Matching powers in a factorization for a linear rotor in an axial field

(a) A linear rotor has H = L² + V with V = (1/2) cos θ − (5/4) cos²θ + (1/2) cos³θ − (1/4) cos⁴θ, in units of its rotational constant. E₀ is its lowest energy. Choose the factorization so as to cancel as much of V as possible. Does it give E₀ exactly?
(b) As in (a), with V = (3/2) cos θ − (13/4) cos²θ + (3/2) cos³θ − (1/4) cos⁴θ.

Bounds are rounded outwards (lower ones down, upper ones up). Gaps and percentages come from the rounded numbers as printed.

(a) The ground state has no node, so work among functions of θ alone. Here ∇²ψ = ψ″ + ψ′ cot θ, with weight sin θ. With c = cos θ ∈ [−1, 1], V = −c⁴/4 + c³/2 − 5c²/4 + c/2.

For real W(θ), integrating ‖ψ′ + Wψ‖² by parts gives H = A†A + U, with A = d/dθ + W and U = V + div W − W², where div W = W′ + W cot θ. As A†A ≥ 0, E₀ ≥ inf U, and a number lies under U if the difference can be written with no negative term. Take W = (ac + b) sin θ, and cancel the coefficients in U of
  c⁴: a² − 1/4 = 0, take a = 1/2
  c³: 2ab + 1/2 = b + 1/2 = 0, so b = −1/2

With W = (c/2 − 1/2) sin θ,
  div W = 3c²/2 − c − 1/2 and W² = −c⁴/4 + c³/2 − c/2 + 1/4
  U = c²/4 − 3/4
  U + 3/4 = c²/4 ≥ 0
so E₀ ≥ −3/4 = −0.75, though not with equality, as U isn't constant.

It pays to cancel less. For W = (5c/12 − 1/2) sin θ,
  div W = 5c²/4 − c − 5/12 and W² = −25c⁴/144 + 5c³/12 − 11c²/144 − 5c/12 + 1/4
  U = −11c⁴/144 + c³/12 + 11c²/144 − c/12 − 2/3
  U + 25/36 = (c − 1/2)²[(c + 1)(1/12 − 11c/144) + 7/576] + (1/144)(c + 3/4)² ≥ 0
so E₀ ≥ −25/36 > −0.695.

Upper bound. The mean energy of any trial state is at least E₀. Take ψ = 1 − c/2, so that ψ′ = (1/2) sin θ. Averaging over the normalized measure, ⟨cⁿ⁺²⟩/⟨cⁿ⟩ = (n + 1)/(n + 3) and odd moments vanish, so ⟨c²⟩ = 1/3, ⟨c⁴⟩ = 1/5 and ⟨c⁶⟩ = 1/7. Then
  norm = ⟨c²/4 − c + 1⟩ = 1/12 + 1 = 13/12
  kinetic = ⟨−c²/4 + 1/4⟩ = −1/12 + 1/4 = 1/6
  potential = ⟨−c⁶/16 + 3c⁵/8 − 17c⁴/16 + 15c³/8 − 7c²/4 + c/2⟩ = −1/112 − 17/80 − 7/12 = −169/210
and E₀ ≤ (1/6 − 169/210)/(13/12) = −268/455 < −0.589.

A more flexible state does better. Take ψ = 1 − 3c/5 + 2c²/5, so that ψ′ = (3/5 − 4c/5) sin θ. With ⟨c⁸⟩ = 1/9 as well,
  norm = ⟨4c⁴/25 − 12c³/25 + 29c²/25 − 6c/5 + 1⟩ = 4/125 + 29/75 + 1 = 532/375
  kinetic = ⟨−16c⁴/25 + 24c³/25 + 7c²/25 − 24c/25 + 9/25⟩ = −16/125 + 7/75 + 9/25 = 122/375
  potential = ⟨−c⁸/25 + c⁷/5 − 73c⁶/100 + 39c⁵/25 − 127c⁴/50 + 129c³/50 − 37c²/20 + c/2⟩ = −1/225 − 73/700 − 127/250 − 37/60 = −9713/7875
and E₀ ≤ (122/375 − 9713/7875)/(532/375) = −7151/11172 < −0.640.

So −0.695 ≤ E₀ ≤ −0.640, a gap of 3.0% of the zero-point energy (1.85). Numerically (uncertified) E₀ ≈ −0.6455. On the same scale the lower bounds −0.750 and −0.695 miss it by 5.6% and 2.7%, and the upper bounds −0.589 and −0.640 by 3.1% and 0.30%.

(b) With c = cos θ ∈ [−1, 1], V = −c⁴/4 + 3c³/2 − 13c²/4 + 3c/2.

Take W = (ac + b) sin θ, and cancel the coefficients in U of
  c⁴: a² − 1/4 = 0, take a = 1/2
  c³: 2ab + 3/2 = b + 3/2 = 0, so b = −3/2

With W = (c/2 − 3/2) sin θ,
  div W = 3c²/2 − 3c − 1/2 and W² = −c⁴/4 + 3c³/2 − 2c² − 3c/2 + 9/4
  U = c²/4 − 11/4
  U + 11/4 = c²/4 ≥ 0
so E₀ ≥ −11/4 = −2.75, though not with equality, as U isn't constant.

It pays to cancel less. For W = (c/2 − 29/20) sin θ,
  div W = 3c²/2 − 29c/10 − 1/2 and W² = −c⁴/4 + 29c³/20 − 741c²/400 − 29c/20 + 841/400
  U = c³/20 + 41c²/400 + c/20 − 1041/400
  U + 21/8 = c³/20 + 41c²/400 + c/20 + 9/400 = (1/36)(c + 9/10)² + c²(c/20 + 269/3600) ≥ 0
so E₀ ≥ −21/8 = −2.625.

Upper bound. Take ψ = 1 − c, so that ψ′ = sin θ. Averaging over the normalized measure, ⟨cⁿ⁺²⟩/⟨cⁿ⟩ = (n + 1)/(n + 3) and odd moments vanish, so ⟨c²⟩ = 1/3, ⟨c⁴⟩ = 1/5 and ⟨c⁶⟩ = 1/7. Then
  norm = ⟨c² − 2c + 1⟩ = 1/3 + 1 = 4/3
  kinetic = ⟨−c² + 1⟩ = −1/3 + 1 = 2/3
  potential = ⟨−c⁶/4 + 2c⁵ − 13c⁴/2 + 19c³/2 − 25c²/4 + 3c/2⟩ = −1/28 − 13/10 − 25/12 = −359/105
and E₀ ≤ (2/3 − 359/105)/(4/3) = −289/140 < −2.064.

A more flexible state does better. Take ψ = 1 − 2c + 2c², so that ψ′ = (2 − 4c) sin θ. With ⟨c⁸⟩ = 1/9 as well,
  norm = ⟨4c⁴ − 8c³ + 8c² − 4c + 1⟩ = 4/5 + 8/3 + 1 = 67/15
  kinetic = ⟨−16c⁴ + 16c³ + 12c² − 16c + 4⟩ = −16/5 + 4 + 4 = 24/5
  potential = ⟨−c⁸ + 8c⁷ − 27c⁶ + 45c⁵ − 177c⁴/4 + 53c³/2 − 37c²/4 + 3c/2⟩ = −1/9 − 27/7 − 177/20 − 37/12 = −5009/315
and E₀ ≤ (24/5 − 5009/315)/(67/15) = −3497/1407 < −2.485.

So −2.625 ≤ E₀ ≤ −2.485, a gap of 3.6% of the zero-point energy (3.90). Numerically (uncertified) E₀ ≈ −2.6017. On the same scale the lower bounds −2.750 and −2.625 miss it by 3.8% and 0.60%, and the upper bounds −2.064 and −2.485 by 14% and 3.0%.